Rotating before bounding: the Majorana–Hubbard model on a tree of eight sites

The γᵢ are Hermitian, with γᵢγⱼ + γⱼγᵢ = 2δᵢⱼ, and act on 16 states, of both fermion parities. A string is a Hermitian product such as iγ₁γ₂, and squares to 1. Enclose the lowest eigenvalue E₀ of
  (a) H = iγ₁γ₂ − iγ₂γ₃ + iγ₃γ₄ − iγ₃γ₅ − iγ₅γ₆ + iγ₆γ₇ + iγ₆γ₈ − γ₃γ₄γ₅γ₆ − 2γ₃γ₅γ₆γ₈
  (b) H = iγ₁γ₂ + iγ₂γ₃ + iγ₃γ₄ + iγ₃γ₅ + 2iγ₅γ₆ + iγ₆γ₇ + iγ₆γ₈ + 3γ₁γ₂γ₃γ₅ + γ₃γ₅γ₆γ₈

Bounds, including intermediate ones, are rounded outwards (lower ones down, upper ones up). Percentages come from the rounded numbers as printed.

(a) A sum Σ aP of mutually anticommuting strings squares to Σ a², so it is at least −√(Σ a²). Splitting the terms into such groups,
  −iγ₂γ₃ + iγ₃γ₄ − iγ₃γ₅ ≥ −√(1 + 1 + 1) = −√3
  −iγ₅γ₆ + iγ₆γ₈ ≥ −√(1 + 1) = −√2
  −γ₃γ₄γ₅γ₆ + iγ₆γ₇ − 2γ₃γ₅γ₆γ₈ ≥ −√(1 + 1 + 4) = −√6
  iγ₁γ₂ ≥ −1
and E₀ ≥ −1 − √2 − √3 − √6 ≥ −6.5958.

A unitary U = exp(iθG/2) keeps the spectrum but changes this bound, so G and θ can be chosen to improve it. A string P that anticommutes with G becomes U†PU = cP + i·sPG, where c = cos θ and s = sin θ. G = γ₄γ₅γ₆γ₈ with c = 0.6, s = −0.8 sends
  iγ₃γ₄ → (3i/5)γ₃γ₄ + 0.8γ₃γ₅γ₆γ₈, −iγ₃γ₅ → −(3i/5)γ₃γ₅ + 0.8γ₃γ₄γ₆γ₈, iγ₆γ₇ → (3i/5)γ₆γ₇ − 0.8γ₄γ₅γ₇γ₈, −γ₃γ₄γ₅γ₆ → −0.6γ₃γ₄γ₅γ₆ − (4i/5)γ₃γ₈, −2γ₃γ₅γ₆γ₈ → −1.2γ₃γ₅γ₆γ₈ + (8i/5)γ₃γ₄
and gives H′ = iγ₁γ₂ − iγ₂γ₃ + (11i/5)γ₃γ₄ − 0.4γ₃γ₅γ₆γ₈ − (3i/5)γ₃γ₅ + 0.8γ₃γ₄γ₆γ₈ − iγ₅γ₆ + (3i/5)γ₆γ₇ − 0.8γ₄γ₅γ₇γ₈ + iγ₆γ₈ − 0.6γ₃γ₄γ₅γ₆ − (4i/5)γ₃γ₈.

Grouping again,
  iγ₁γ₂ ≥ −1
  −iγ₂γ₃ + (11i/5)γ₃γ₄ − (3i/5)γ₃γ₅ − (4i/5)γ₃γ₈ ≥ −2.616
  −iγ₅γ₆ + (3i/5)γ₆γ₇ + iγ₆γ₈ − 0.8γ₄γ₅γ₇γ₈ ≥ −1.733
  −0.6γ₃γ₄γ₅γ₆ + 0.8γ₃γ₄γ₆γ₈ − 0.4γ₃γ₅γ₆γ₈ ≥ −1.078
so E₀ ≥ −6.427.

For an upper bound, use the original H and start from the uniform mixture with iγ₁γ₂ = iγ₃γ₈ = −1, iγ₅γ₆ = 1. Apply U in turn for
  G = iγ₅γ₈, c₁ = 3/5, s₁ = 4/5
  G = iγ₄γ₈, c₂ = 15/17, s₂ = −8/17
  G = iγ₁γ₃, c₃ = 40/41, s₃ = 9/41
  G = γ₃γ₅γ₇γ₈, c₄ = 40/41, s₄ = 9/41
Only products of the fixed strings have nonzero means in the starting state, so ⟨iγ₁γ₂⟩ = −c₃ = −40/41, ⟨iγ₂γ₃⟩ = s₃c₄ = 360/1681, ⟨iγ₃γ₄⟩ = c₁s₂c₃c₄ = −7680/28577, ⟨iγ₃γ₅⟩ = s₁c₃ = 32/41, ⟨iγ₅γ₆⟩ = c₁c₄ = 24/41, ⟨iγ₆γ₇⟩ = −c₂c₃s₄ = −5400/28577, ⟨iγ₆γ₈⟩ = −s₁c₂c₄ = −480/697, ⟨γ₃γ₄γ₅γ₆⟩ = −s₂c₃ = 320/697, ⟨γ₃γ₅γ₆γ₈⟩ = c₂c₃c₄ = 24000/28577. This gives ⟨H⟩ = −40/41 − 360/1681 − 7680/28577 − 32/41 − 24/41 − 5400/28577 − 480/697 − 320/697 − 2·(24000/28577) ≤ −5.8407.

Hence −6.427 ≤ E₀ ≤ −5.8407, a gap of 10% of the trial energy's depth below the spectrum's mean (at 0). Numerically (uncertified) E₀ ≈ −6.0230, so the lower bound has 69% of the slack.

(b) Grouping the terms,
  iγ₂γ₃ + iγ₃γ₄ + iγ₃γ₅ ≥ −√(1 + 1 + 1) = −√3
  3γ₁γ₂γ₃γ₅ + 2iγ₅γ₆ ≥ −√(9 + 4) = −√13
  iγ₆γ₇ + iγ₆γ₈ ≥ −√(1 + 1) = −√2
  iγ₁γ₂ + γ₃γ₅γ₆γ₈ ≥ −2 (term by term)
and E₀ ≥ −2 − √2 − √3 − √13 ≥ −8.7519.

G = γ₁γ₂γ₃γ₆ with c = 0.6, s = 0.8 sends
  iγ₃γ₄ → (3i/5)γ₃γ₄ + 0.8γ₁γ₂γ₄γ₆, iγ₃γ₅ → (3i/5)γ₃γ₅ + 0.8γ₁γ₂γ₅γ₆, 2iγ₅γ₆ → (6i/5)γ₅γ₆ − 1.6γ₁γ₂γ₃γ₅, iγ₆γ₇ → (3i/5)γ₆γ₇ + 0.8γ₁γ₂γ₃γ₇, iγ₆γ₈ → (3i/5)γ₆γ₈ + 0.8γ₁γ₂γ₃γ₈, 3γ₁γ₂γ₃γ₅ → 1.8γ₁γ₂γ₃γ₅ + (12i/5)γ₅γ₆
and gives H′ = iγ₁γ₂ + iγ₂γ₃ + (3i/5)γ₃γ₄ + 0.8γ₁γ₂γ₄γ₆ + (3i/5)γ₃γ₅ + 0.8γ₁γ₂γ₅γ₆ + (18i/5)γ₅γ₆ + 0.2γ₁γ₂γ₃γ₅ + (3i/5)γ₆γ₇ + 0.8γ₁γ₂γ₃γ₇ + (3i/5)γ₆γ₈ + 0.8γ₁γ₂γ₃γ₈ + γ₃γ₅γ₆γ₈.

Grouping again,
  iγ₁γ₂ ≥ −1
  iγ₂γ₃ + (3i/5)γ₃γ₄ + γ₃γ₅γ₆γ₈ ≥ −1.537
  (3i/5)γ₃γ₅ + 0.8γ₁γ₂γ₃γ₇ + 0.8γ₁γ₂γ₃γ₈ ≥ −1.281
  0.2γ₁γ₂γ₃γ₅ + 0.8γ₁γ₂γ₅γ₆ ≥ −0.825
  0.8γ₁γ₂γ₄γ₆ + (18i/5)γ₅γ₆ + (3i/5)γ₆γ₇ + (3i/5)γ₆γ₈ ≥ −3.785
so E₀ ≥ −8.428.

For an upper bound, use the original H and start from the uniform mixture with iγ₁γ₂ = iγ₃γ₅ = iγ₆γ₈ = −1. Apply U in turn for
  G = iγ₃γ₆, c₁ = 12/13, s₁ = −5/13
  G = γ₃γ₅γ₇γ₈, c₂ = 12/13, s₂ = −5/13
  G = γ₂γ₅γ₆γ₈, c₃ = 24/25, s₃ = 7/25
  G = γ₄γ₅γ₆γ₈, c₄ = 40/41, s₄ = −9/41
Then ⟨iγ₁γ₂⟩ = −c₃ = −24/25, ⟨iγ₂γ₃⟩ = −c₂s₃ = −84/325, ⟨iγ₃γ₄⟩ = c₂c₃s₄ = −2592/13325, ⟨iγ₃γ₅⟩ = −c₁c₃c₄ = −2304/2665, ⟨iγ₅γ₆⟩ = s₁c₂ = −60/169, ⟨iγ₆γ₇⟩ = s₂c₃c₄ = −192/533, ⟨iγ₆γ₈⟩ = −c₁c₂ = −144/169, ⟨γ₁γ₂γ₃γ₅⟩ = −c₁c₄ = −480/533, ⟨γ₃γ₅γ₆γ₈⟩ = −c₂c₃c₄ = −2304/2665. This gives ⟨H⟩ = −24/25 − 84/325 − 2592/13325 − 2304/2665 + 2·(−60/169) − 192/533 − 144/169 + 3·(−480/533) − 2304/2665 ≤ −7.7661.

Hence −8.428 ≤ E₀ ≤ −7.7661, a gap of 8.5% of the trial energy's depth below the spectrum's mean (at 0). Numerically E₀ ≈ −7.8954, so the lower bound has 80% of the slack.